A rational local energy for a well with exponential walls

A particle on the line has H = −d²/dx² + V with V = 4e^(−2x) + (1/2)e^(2x) (ħ²/2m = 1). E₀ is its lowest energy. Bound E₀ by Barta's inequality, with a polynomial factor in the positive function, and by a trial state.

Bounds are rounded outwards (lower ones down, upper ones up). Gaps and percentages come from the rounded numbers as printed.

Put y = e^(−x) > 0, so that y′ = −y and V = 4y² + 1/(2y²).

If ψ > 0 and U = Hψ/ψ, the energy of any gψ is ∫ψ²(g′² + Ug²), so E₀ ≥ inf U.

Take ψ = φ = y e^(−2y). Then
  ψ′/φ = 2y − 1
  ψ″/φ = 4y² − 6y + 1
  U = 6y − 1 + 1/(2y²)
  y²(U − 31/8) = 6y³ − 39y²/8 + 1/2 = 6y(y − 1/2)² + (9/8)(y − 2/3)² ≥ 0
so E₀ ≥ 31/8 > 3.87.

Take ψ = (1 − 5y/6 + y²/4)φ with φ = y^(5/3) e^(−2y). It is positive, as y²/4 − 5y/6 + 1 = (1/4)(y − 2)² + y/6. Then
  ψ′/φ = y³/2 − 31y²/12 + 38y/9 − 5/3
  ψ″/φ = y⁴ − 15y³/2 + 215y²/12 − 394y/27 + 25/9
  U = (25y³/6 − 167y²/12 + 394y/27 − 191/72 − 5/(12y) + 1/(2y²))/(1 − 5y/6 + y²/4)
  y²(3y² − 10y + 12)(U − 22/5) = 50y⁵ − 901y⁴/5 + 1972y³/9 − 2539y²/30 − 5y + 6 = (y − 1/2)²[50y(y − 3/2)² + (292/15)(y − 15/16)² + 441/64] + y⁴/3 + 7y³/90 ≥ 0
so E₀ ≥ 22/5 = 4.4.

Upper bound. The mean energy of any trial state is at least E₀. Take ψ = φ = y³ e^(−9y/2), so that ψ′/φ = 9y/2 − 3. Averaging over the normalized φ², ⟨yⁿ⁺¹⟩/⟨yⁿ⟩ = (n + 6)/9, so ⟨1/y²⟩ = 81/20, ⟨y⟩ = 2/3 and ⟨y²⟩ = 14/27. Then
  kinetic = ⟨81y²/4 − 27y + 9⟩ = 21/2 − 18 + 9 = 3/2
  potential = ⟨4y² + 1/(2y²)⟩ = 56/27 + 81/40 = 4427/1080
and E₀ ≤ 3/2 + 4427/1080 = 6047/1080 < 5.60.

So 4.40 ≤ E₀ ≤ 5.60, a gap of 46% of the zero-point energy (2.61). Numerically (uncertified) E₀ ≈ 5.436. On the same scale the lower bounds 3.87 and 4.40 miss it by 60% and 40%, and the upper by 6.3%.